Choosing moments to bound the energy of a seven-site cluster with 11 bonds in the attractive Hubbard model

The seven sites have one orbital each, and the 11 bonds are 1–2–3–4–5–6, 1–3, 1–4, 2–5, 2–6, 3–7 and 4–6. The Hamiltonian is H = −t Σ hᵢⱼ + U Σ nᵢ↑nᵢ↓, where hᵢⱼ = Σσ (c†ᵢσ cⱼσ + h.c.) hops along a bond. Here t = 1 and U = −2, so energies are in units of t.

E₀ is the lowest energy of this finite lattice model with seven electrons. Which of 11 families of constraints raise a lower bound on it most?

Bounds are rounded outwards (lower ones down, upper ones up). Unless stated otherwise, gaps and percentages come from the printed numbers.

The one-electron levels are −3.4184, −1.2372, −0.1420, 0, 1, 1.3731 and 2.4245, so seven free electrons leave an open shell, with one in the orbital at 0, at a total of −9.60. With the interaction, the best determinant found gives E₀ ≤ −13.1491, and a Lanczos vector of spin 1/2 over 1225 determinants gives E₀ ≤ −13.4615. Their difference, 0.3124, serves as the correlation energy.

A ground state chosen with total Sᶻ = ½ makes the matrix ⟨A†B⟩ positive semidefinite for A, B in any list of operators, and has ⟨A†(Σnᵢ − 7)⟩ = ⟨A†(Sᶻ − ½)⟩ = 0, so the least ⟨H⟩ under these conditions is a lower bound. The first list has 1, cᵢσ, nᵢ, nᵢ↑nᵢ↓, cᵢ↑cᵢ↓, the spins Sᵢ and their adjoints. Averaging over the four permutations of the sites that preserve H leaves 165 unknown moments, and the bound is −15.5953, which up to rounding is the free value plus U for three pairs. No state has the optimal moments found. They make site 3 empty, single and double with probabilities p₀ = 0.548, p₁ = 0.000 and p₂ = 0.452, for which Cauchy–Schwarz limits √(⟨h₁₃⟩² + ⟨h₂₃⟩² + ⟨h₃₄⟩² + ⟨h₃₇⟩²) to √(8p₁)(√p₀ + √p₂) = 0.00, yet they have √(1.085² + 0.575² + 0.575² + 1.405²) = 1.95.

At site 1 the equations of motion are
  [c₁↑, H] = −c₂↑ − c₃↑ − c₄↑ − 2n₁↓c₁↑,
  [n₁↓c₁↑, H] = −2n₁↓c₁↑ − (n₁↓c₂↑ − S⁻₁c₂↓ + c†₂↓c₁↑c₁↓) − (n₁↓c₃↑ − S⁻₁c₃↓ + c†₃↓c₁↑c₁↓) − (n₁↓c₄↑ − S⁻₁c₄↓ + c†₄↓c₁↑c₁↓).
They suggest some of these 11 candidates, each taken together with adjoints, spin-rotated images and i ↔ j:
- Hubbard operators: nᵢ↓cᵢ↑ on the 7 sites
- bond hops: c†ᵢσ cⱼσ′ on the 11 bonds
- bond pairs: cᵢσ cⱼσ′ on the 11 bonds
- spin-dressed electrons: Sᶻᵢcⱼ↑ + S⁻ᵢcⱼ↓ on the 11 bonds
- pair-dressed holes: c†ⱼ↓cᵢ↑cᵢ↓ on the 11 bonds
- assisted hops: Σσ (nᵢ,−σ − ½)c†ᵢσ cⱼσ on the 11 bonds
- distant charge dressings: nᵢcₖ↑ on the 8 pairs i, k two bonds apart
- distant pair dressings: c†ₖ↓cᵢ↑cᵢ↓ on the 8 pairs i, k two bonds apart
- two-site density matrices: ρ ⪰ 0 on the 11 bonds
- three-site density matrices: ρ ⪰ 0 on the 19 connected triples
- stationarity conditions: ⟨[H, A†B]⟩ = 0, true of any eigenstate, for A and B of the form cᵢ↑ or nᵢ↓cᵢ↑

Each round tries every candidate left. The table gives the share of the remaining gap that it closes, and the best is kept. A row ends when its family is kept. We stop after six rounds. Figures for sets whose bounds aren't printed use unrounded values.

candidate | round 1 | round 2 | round 3 | round 4 | round 5 | round 6
Hubbard operators | 78%
bond hops | 70% | 19% | 19% | 12% | 11% | 13%
bond pairs | 0% | 0% | 7% | 7% | 13% | 12%
spin-dressed electrons | 52% | 15% | 29% | 30% | 40% | 51%
pair-dressed holes | 0% | 29% | 34%
assisted hops | 41% | 0.5% | 2% | 1% | 1% | 1%
distant charge dressings | <0.1% | 28% | 32% | 38%
distant pair dressings | 0% | 28% | 32% | 35% | 44%
two-site density matrices | 41% | 15% | 0% | 0% | 0% | 0%
three-site density matrices | 73% | 52%
stationarity conditions | 0% | 2% | 12% | 10% | 6% | 11%

round | added | moments | largest block | seconds for the kept set | E₀ ≥ | gap/correlation energy
1 | Hubbard operators | 233 | 14 | 0.1 | −13.9230 | 148%
2 | three-site density matrices | 1442 | 14 | 3.0 | −13.6830 | 71%
3 | pair-dressed holes | 1556 | 21 | 4.0 | −13.6071 | 47%
4 | distant charge dressings | 1848 | 30 | 5.5 | −13.5523 | 29%
5 | distant pair dressings | 2171 | 39 | 8.7 | −13.5123 | 16%
6 | spin-dressed electrons | 2632 | 50 | 15 | −13.4864 | 8.0%

The pair-dressed holes work together with the Hubbard operators: they raise the bound by under 0.001 in round 1, but by 0.135 in round 2. Once the Hubbard operators are in, the gain from three-site density matrices falls from 1.555 to 0.2400. Leaving one family out of the final set multiplies its gap by 12 (Hubbard operators), 3.6 (three-site density matrices), 2.2 (pair-dressed holes), 2.4 (distant charge dressings), 2.2 (distant pair dressings) and 2.0 (spin-dressed electrons).

Here are some uncertified moments of the optima found, beside the symmetry-averaged trial state's. Spin correlations are left out where the energy needn't fix them yet.

moment | round 1 | round 2 | round 6 | trial state
⟨n₁⟩ | 1.002 | 0.953 | 1.018 | 1.099
⟨n₂⟩ | 1.012 | 1.139 | 1.035 | 0.923
⟨n₃⟩ | 0.901 | 0.831 | 0.809 | 0.787
⟨n₅⟩ | 0.810 | 0.751 | 0.771 | 0.790
⟨n₇⟩ | 1.454 | 1.434 | 1.563 | 1.689
⟨n₁↑n₁↓⟩ | 0.348 | 0.312 | 0.328 | 0.364
⟨n₂↑n₂↓⟩ | 0.370 | 0.379 | 0.277 | 0.191
⟨n₃↑n₃↓⟩ | 0.260 | 0.227 | 0.213 | 0.203
⟨n₅↑n₅↓⟩ | 0.258 | 0.219 | 0.211 | 0.217
⟨n₇↑n₇↓⟩ | 0.625 | 0.582 | 0.663 | 0.749
⟨h₁₂⟩ | 0.749 | 0.715 | 0.745 | 0.760
⟨h₁₃⟩ | 1.005 | 1.067 | 1.124 | 1.179
⟨h₂₃⟩ | 0.592 | 0.602 | 0.581 | 0.578
⟨h₂₅⟩ | 0.689 | 0.689 | 0.684 | 0.679
⟨h₃₇⟩ | 1.211 | 1.226 | 1.190 | 1.142
⟨S₁·S₂⟩ | – | −0.033 | −0.039 | −0.040
⟨S₁·S₃⟩ | – | −0.075 | −0.092 | −0.105
⟨S₂·S₃⟩ | – | −0.025 | −0.027 | −0.026
⟨S₂·S₅⟩ | – | −0.038 | −0.037 | −0.034

The mean occupations per one-electron orbital, each rounded on its own, are:

level | round 1 | round 2 | round 6 | trial state
−3.4184 | 1.993 | 1.991 | 1.976 | 1.972
−1.2372 | 1.908 | 1.908 | 1.925 | 1.941
−0.1420 | 1.596 | 1.513 | 1.729 | 1.931
0.0000 | 1.148 | 1.361 | 1.191 | 1.000
1.0000 | 0.163 | 0.070 | 0.058 | 0.048
1.3731 | 0.163 | 0.108 | 0.087 | 0.084
2.4245 | 0.029 | 0.049 | 0.033 | 0.023

With the multipliers checked in interval arithmetic, the families kept give −13.4864 ≤ E₀ ≤ −13.4615. For other values of U, here is the bracket with the first list and Hubbard operators, and the share of it that one more family closes.

U | −8 | 1 | 2 | 4 | 8 | 16
E₀ ≤ | −28.765 | −7.979 | −6.587 | −4.513 | −2.630 | −1.424
E₀ ≥ | −30.223 | −8.108 | −7.109 | −5.688 | −3.947 | −2.359
bond hops | 3% | 28% | 28% | 19% | 13% | 10%
bond pairs | 0% | 0% | 5% | 3% | 1% | 1%
spin-dressed electrons | 10% | 67% | 69% | 63% | 70% | 81%
pair-dressed holes | 22% | 23% | 17% | 9% | 6% | 4%
assisted hops | 5% | 0.3% | 7% | 9% | 13% | 18%
distant charge dressings | 20% | 21% | 11% | 6% | 3% | 1%
distant pair dressings | 19% | 28% | 13% | 4% | 1% | 0.2%
two-site density matrices | 15% | 13% | 16% | 12% | 11% | 13%
three-site density matrices | 49% | 68% | 67% | 51% | 49% | 53%
stationarity conditions | 1% | 2% | 0.5% | 0.2% | 0.2% | 1%